The best order of 6 unequal parallel dipoles in a quartic well

6 classical particles move on the x axis: 4 of kind A (moment q = 3, trap energy 0.75x⁴), 1 of kind B (moment q = 4, trap energy x⁴) and 1 of kind C (moment q = 6, trap energy 1.5x⁴). A pair at distance r adds qq′/r³. Find the order in the ground state, and enclose its energy E₀.

Bounds, including the cost of other orders, are rounded outwards (lower ones down, upper ones up), and the closest rival's energy down and its slack up. Percentages come from the printed bounds.

In a fixed order each pair energy is convex in x′ − x, so it lies above its tangent at trial positions, a constant force 3qq′/r⁴. The particles then decouple. With G the net force on one from the others, minimizing qx⁴/4 − Gx gives E ≥ E_trial − Σ [qx⁴/4 − Gx + ¾(G⁴/q)^(1/3)] for that whole order. Take AACABA at −2.448, −1.539, −0.512, 0.52, 1.455, 2.429. For each later particle, a row gives the distance, the pair energy and the force on that particle.
A₁ | 0.909, 11.9826, 39.547 | 1.936, 2.4806, 3.844 | 2.968, 0.3442, 0.348 | 3.903, 0.2018, 0.155 | 4.877, 0.0776, 0.048
A₂ | 1.027, 16.6173, 48.541 | 2.059, 1.031, 1.502 | 2.994, 0.4471, 0.448 | 3.968, 0.1441, 0.109
C₃ | 1.032, 16.377, 47.607 | 1.967, 3.1535, 4.81 | 2.941, 0.7076, 0.722
A₄ | 0.935, 14.6807, 47.104 | 1.909, 1.2937, 2.033
B₅ | 0.974, 12.9869, 40.001
particle | G | qx³ | slack
A₁ | −43.942 | −44.01 | 4.3×10⁻⁵
A₂ | −11.053 | −10.935 | 0.00032
C₃ | −0.754 | −0.805 | 0.00028
A₄ | 0.32 | 0.422 | 0.0023
B₅ | 12.516 | 12.321 | 0.00075
A₆ | 42.913 | 42.994 | 6.1×10⁻⁵
The rows' pair energies sum to 15.0868 + 18.2395 + 20.2381 + 15.9744 + 12.9869, and the trap adds 61.8894. The minimum for AACABA is therefore in [144.4113, 144.4151].

trial for AACABA | lower | upper | gap/E₀
equal spacing 1 from −2.5, matched to the equilibrium | 118 | 146 | 19%
equilibrium rounded to 0.1 | 85 | 146 | 42%
equilibrium rounded to 0.01 | 144.06 | 144.42 | 0.25%
equilibrium rounded to 0.001 | 144.4113 | 144.4151 | 0.0026%

The closest rival, AABCAA, taken at −2.442, −1.534, −0.598, 0.504, 1.534, 2.444, has the unbalanced forces −0.019, 0.105, −0.112, 0.109, −0.069, −0.034, so it can't go below its energy less its slack, 144.5149 − 0.0031 = 144.5118. Certifying all 15 orders (up to reflection) at their equilibria, in interval arithmetic, took 0.02 s.
rank | order | spacings | E, at least
1 | AACABA | 0.91, 1.03, 1.03, 0.94, 0.97 | 144.41501
2 | AABCAA | 0.91, 0.94, 1.10, 1.03, 0.91 | 144.5149
3 | AABACA | 0.90, 0.93, 0.93, 1.03, 1.08 | 144.658
4 | AAACBA | 0.91, 0.87, 1.03, 1.10, 0.98 | 144.838
5 | ABAACA | 0.97, 0.93, 0.87, 1.02, 1.07 | 144.890
6 | AAABCA | 0.90, 0.87, 0.93, 1.09, 1.08 | 145.071
7 | AACAAB | 0.90, 1.02, 1.02, 0.87, 0.95 | 146.98
8 | AAACAB | 0.90, 0.87, 1.02, 1.02, 0.95 | 147.11
9 | AAAACB | 0.90, 0.86, 0.87, 1.02, 1.12 | 147.52
10 | ACAAAB | 1.07, 1.02, 0.86, 0.86, 0.94 | 147.57
11 | AABAAC | 0.89, 0.91, 0.92, 0.86, 1.02 | 151.06
12 | AAABAC | 0.89, 0.86, 0.91, 0.92, 1.02 | 151.17
13 | ABAAAC | 0.96, 0.91, 0.85, 0.85, 1.02 | 151.42
14 | AAAABC | 0.89, 0.85, 0.85, 0.92, 1.09 | 151.49
15 | BAAAAC | 0.93, 0.85, 0.85, 0.85, 1.01 | 154.29
The first equilibrium's energy is at most 144.41502. So 144.41501 ≤ E₀ ≤ 144.41502, and the ground state is AACABA. Any inequivalent order costs at least 0.099 more, about 0.069% of E₀.